Energy bounds for the spin-3/2 XXZ chain with bronze-mean bonds

An infinite chain has spins Sₙ of length 3/2 (ħ = 1). A bond of type A adds 0.25 (SˣₙSˣₙ₊₁ + SʸₙSʸₙ₊₁) + 0.125 SᶻₙSᶻₙ₊₁ to H, and one of type B adds SˣₙSˣₙ₊₁ + SʸₙSʸₙ₊₁ + 0.5 SᶻₙSᶻₙ₊₁. The letters are those of the infinite word that A → AAAB, B → A generates. Bound the ground-state energy per site, e.

Bounds are rounded outwards (lower ones down, upper ones up). Gaps come from the printed bounds.

The word begins AAABAAABAAABAAAABAAABAAA. The letter counts transform by [[3, 1], [1, 0]], with leading eigenvalue (3 + √13)/2, so A and B have frequencies (1 + √13)/6 and (5 − √13)/6. Counting longer words in the substituted ones gives theirs likewise. Share each term equally among the windows of three spins that hold it. H is the sum of the windows' operators, so e is at least the mean of their lowest levels.

bonds | frequency | operator | lowest level
AA | (−2 + √13)/3 | 0.125 (Sˣ₁Sˣ₂ + Sʸ₁Sʸ₂) + 0.0625 Sᶻ₁Sᶻ₂ + 0.125 (Sˣ₂Sˣ₃ + Sʸ₂Sʸ₃) + 0.0625 Sᶻ₂Sᶻ₃ | −0.6854
AB | (5 − √13)/6 | 0.125 (Sˣ₁Sˣ₂ + Sʸ₁Sʸ₂) + 0.0625 Sᶻ₁Sᶻ₂ + 0.5 (Sˣ₂Sˣ₃ + Sʸ₂Sʸ₃) + 0.25 Sᶻ₂Sᶻ₃ | −1.7800
BA | (5 − √13)/6 | 0.5 (Sˣ₁Sˣ₂ + Sʸ₁Sʸ₂) + 0.25 Sᶻ₁Sᶻ₂ + 0.125 (Sˣ₂Sˣ₃ + Sʸ₂Sʸ₃) + 0.0625 Sᶻ₂Sᶻ₃ | −1.7800

So e ≥ −1.1942.

On four spins equal shares give −1.1851. Shares may depend on the word, if they still add up along the chain. These optimized and rounded ones do better:

bonds | frequency | operator | lowest level
AAA | (−3 + √13)/2 | 0.02 (Sˣ₁Sˣ₂ + Sʸ₁Sʸ₂) + 0.04 Sᶻ₁Sᶻ₂ + 0.2 (Sˣ₂Sˣ₃ + Sʸ₂Sʸ₃) + 0.04 Sᶻ₂Sᶻ₃ + 0.03 (Sˣ₃Sˣ₄ + Sʸ₃Sʸ₄) + 0.045 Sᶻ₃Sᶻ₄ | −0.6795
AAB | (5 − √13)/6 | 0.02 (Sˣ₁Sˣ₂ + Sʸ₁Sʸ₂) + 0.04 Sᶻ₁Sᶻ₂ + 0.12 (Sˣ₂Sˣ₃ + Sʸ₂Sʸ₃) + 0.18 (Sˣ₃Sˣ₄ + Sʸ₃Sʸ₄) + 0.12 Sᶻ₃Sᶻ₄ | −0.8814
ABA | (5 − √13)/6 | 0.1 (Sˣ₁Sˣ₂ + Sʸ₁Sʸ₂) + 0.08 Sᶻ₁Sᶻ₂ + 0.64 (Sˣ₂Sˣ₃ + Sʸ₂Sʸ₃) + 0.26 Sᶻ₂Sᶻ₃ + 0.11 (Sˣ₃Sˣ₄ + Sʸ₃Sʸ₄) + 0.085 Sᶻ₃Sᶻ₄ | −2.3340
BAA | (5 − √13)/6 | 0.18 (Sˣ₁Sˣ₂ + Sʸ₁Sʸ₂) + 0.12 Sᶻ₁Sᶻ₂ + 0.12 (Sˣ₂Sˣ₃ + Sʸ₂Sʸ₃) + 0.03 (Sˣ₃Sˣ₄ + Sʸ₃Sʸ₄) + 0.045 Sᶻ₃Sᶻ₄ | −0.9101

So e ≥ −1.1646.

From above, cut the chain into blocks in symmetrized ground states, so that cut bonds average to zero. For example, open blocks have ground energies −0.802 for A, −3.206 for B, −2.039 for AAA, −4.278 for AAB and −4.085 for ABA. Optimized cuts give e ≤ −0.931 for blocks of up to 2 spins, −1.017 for 4, −1.053 for 6 and −1.071 for 8. With up to six, the main blocks are AABAA (29% of the spins), BAAAB (29%) and AAAB (21%). After 6 substitutions A and B become blocks of 1549 and 469 spins that tile the chain with the frequencies of A and B. On them, matrix-product states of bond dimension 16 have energies of at most −1747.82 and −526.68, so the mean energy over the mean length gives e ≤ −1.127.

In the optimized lower bounds below, each window may pass to the next any operator on their common spins, which can beat the shares printed above. A gap is the distance to −1.127, as a fraction of |e| ≈ 1.127.

spins | words | equal shares | gap | optimized | gap | time
3 | 3 | −1.1942 | 6.0% | −1.184 | 5.1% | 0.4 s
4 | 4 | −1.1851 | 5.2% | −1.162 | 3.1% | 2 s

Hence −1.162 ≤ e ≤ −1.127. The lower bound comes from the optimized windows of four spins in this table, by a separate certificate that is not printed.